Adding strictly correlated electrons to 5 sites of a simple cubic lattice

A finite lattice model has any number of electrons, at most one per site. The sites are A (1,0,0), B (0,1,0), C (1,1,0), D (0,1,1), E (1,1,1). The Coulomb pair energy 120/r is rounded to w = 120, 85, 69 at squared distances r² = 1, 2, 3. For 0 ≤ x ≤ 0.9 the mean occupations are ρ = A x, B 0.55, C 0.1 + x, D 0.8, E 0.95. A plan is a mixture of configurations (lists of occupied sites) with these means, and V(x) is the least mean repulsion of any plan.

The pair energies are
   B   C   D   E
A 85 120  69  85
B    120 120  85
C         85 120
D            120

Lower bounds. For a potential u on the sites, let c be the least of repulsion minus summed u over the 32 configurations. Averaging over a plan gives V(x) ≥ c + Σ u_i ρ_i(x), a line of slope u_A + u_C. Each u below is optimal at the stated x, and a configuration that attains c is in brackets.
1. At x = 0, u = (154, 205, 205, 240, 240) has c = 274 − 634 = −360 (ADE) and Σuρ = 553.25 + 359x, so V ≥ 193.25 + 359x.
2. At x = 0.9, u = (359, 410, 445, 394, 410) has c = 1009 − 2018 = −1009 (ABCDE) and Σuρ = 974.7 + 804x, so V ≥ −34.3 + 804x.
3. Lines 1 and 2 cross at x ≈ 0.51, where u = (274, 309, 344, 309, 325) has c = 564 − 1217 = −653 (ABDE) and Σuρ = 760.3 + 618x, so V ≥ 107.3 + 618x.
4. Lines 1 and 3 cross at x ≈ 0.33, where u = (239, 290, 290, 309, 290) has c = 564 − 1128 = −564 (ABDE) and Σuρ = 711.2 + 529x, so V ≥ 147.2 + 529x.
5. Lines 2 and 3 cross at x ≈ 0.76, where u = (290, 341, 376, 325, 341) has c = 599 − 1332 = −733 (ABCD) and Σuρ = 809.1 + 666x, so V ≥ 76.1 + 666x.
6. Lines 1 and 4 cross at x ≈ 0.27, where u = (170, 221, 221, 240, 240) has c = 255 − 631 = −376 (ABE) and Σuρ = 563.65 + 391x, so V ≥ 187.65 + 391x.
7. Lines 3 and 4 cross at x ≈ 0.45, where u = (239, 309, 309, 309, 309) has c = 564 − 1166 = −602 (ABDE) and Σuρ = 741.6 + 548x, so V ≥ 139.6 + 548x.
8. Lines 3 and 5 cross at x = 0.65, where u = (274, 325, 360, 325, 325) has c = 599 − 1284 = −685 (ABCD) and Σuρ = 783.5 + 634x, so V ≥ 98.5 + 634x.
9. Lines 4 and 6 cross at x ≈ 0.29, where u = (189, 240, 240, 259, 240) has c = 274 − 688 = −414 (ABD) and Σuρ = 591.2 + 429x, so V ≥ 177.2 + 429x.
10. Lines 3 and 7 cross at x ≈ 0.46, where u = (258, 309, 328, 309, 309) has c = 564 − 1185 = −621 (ABDE) and Σuρ = 743.5 + 586x, so V ≥ 122.5 + 586x.

Upper bounds. At both ends, and wherever the highest line changes, a plan attains it:
x = 0: 0.35 BDE + 0.35 DE + 0.2 BE + 0.05 CD + 0.05 CDE costs 0.35·325 + 0.35·120 + 0.2·85 + 0.05·85 + 0.05·325 = 193.25.
Lines 1 and 6, x = 5.6/32 = 0.175: 0.35 BDE + 0.225 CDE + 0.2 BE + 0.175 ADE + 0.05 CD costs 0.35·325 + 0.225·325 + 0.2·85 + 0.175·274 + 0.05·85 = 256.075.
Lines 6 and 9, x = 10.45/38 = 0.275: 0.35 BDE + 0.325 CDE + 0.2 ABE + 0.075 ADE + 0.05 CD costs 0.35·325 + 0.325·325 + 0.2·255 + 0.075·274 + 0.05·85 = 295.175.
Lines 9 and 4, x = 30/100 = 0.3: 0.4 CDE + 0.3 BDE + 0.2 ABE + 0.05 ABD + 0.05 ADE costs 0.4·325 + 0.3·325 + 0.2·255 + 0.05·274 + 0.05·274 = 305.9.
Lines 4 and 7, x = 7.6/19 = 0.4: 0.45 CDE + 0.2 ABDE + 0.2 ABE + 0.1 BDE + 0.05 BCD costs 0.45·325 + 0.2·564 + 0.2·255 + 0.1·325 + 0.05·325 = 358.8.
Lines 7 and 10, x = 17.1/38 = 0.45: 0.45 CDE + 0.3 ABDE + 0.15 ABE + 0.05 BCD + 0.05 BCE costs 0.45·325 + 0.3·564 + 0.15·255 + 0.05·325 + 0.05·325 = 386.2.
Lines 10 and 3, x = 15.2/32 = 0.475: 0.4 CDE + 0.35 ABDE + 0.125 BCE + 0.075 ABE + 0.05 ACD costs 0.4·325 + 0.35·564 + 0.125·325 + 0.075·255 + 0.05·274 = 400.85.
Lines 3 and 8, x = 8.8/16 = 0.55: 0.35 ABDE + 0.25 CDE + 0.2 BCE + 0.15 ACDE + 0.05 ACD costs 0.35·564 + 0.25·325 + 0.2·325 + 0.15·599 + 0.05·274 = 447.2.
Lines 8 and 5, x = 22.4/32 = 0.7: 0.45 ACDE + 0.2 ABDE + 0.2 BCE + 0.1 BCDE + 0.05 ABCD costs 0.45·599 + 0.2·564 + 0.2·325 + 0.1·650 + 0.05·599 = 542.3.
Lines 5 and 2, x = 110.4/138 = 0.8: 0.45 ACDE + 0.2 ABCE + 0.2 BCDE + 0.1 ABDE + 0.05 ABCD costs 0.45·599 + 0.2·615 + 0.2·650 + 0.1·564 + 0.05·599 = 608.9.
x = 0.9: 0.45 ACDE + 0.2 ABCDE + 0.2 ABCE + 0.1 BCDE + 0.05 ABCD costs 0.45·599 + 0.2·1009 + 0.2·615 + 0.1·650 + 0.05·599 = 689.3.
Mixing neighbouring plans attains it in between, so V is exact throughout. Its greatest sag below its end-to-end chord is 55.08, and relative to that the largest gap was 84% with 2 lines, 19% with 3, 9.7% with 4, 5.6% with 5, 2.9% with 6 or 7, 1.2% with 8 and 0.79% with 9.

At a kink two potentials are optimal, so their difference stops a combination of counts n from fluctuating:
x | slope | in every optimal plan
0.175 | 359 → 391 | n(ABC) = 1
0.275 | 391 → 429 | n(ABCD) = 2
0.3 | 429 → 529 | n(ABCDE) = 3
0.4 | 529 → 548 | n(BCE) = 2
0.45 | 548 → 586 | n(AC) = 1
0.475 | 586 → 618 | n(ACE) = 2
0.55 | 618 → 634 | n(BCD) = 2
0.7 | 634 → 666 | n(ABCE) = 3
0.8 | 666 → 804 | n(ABCDE) = 4
For any bias b between 666 and 804, V(x) − bx is least at x = 0.8. Of the slope's overall rise of 445, the kinks where the total number is sharp carry 100 at x = 0.3 (three electrons) and 138 at x = 0.8 (four electrons).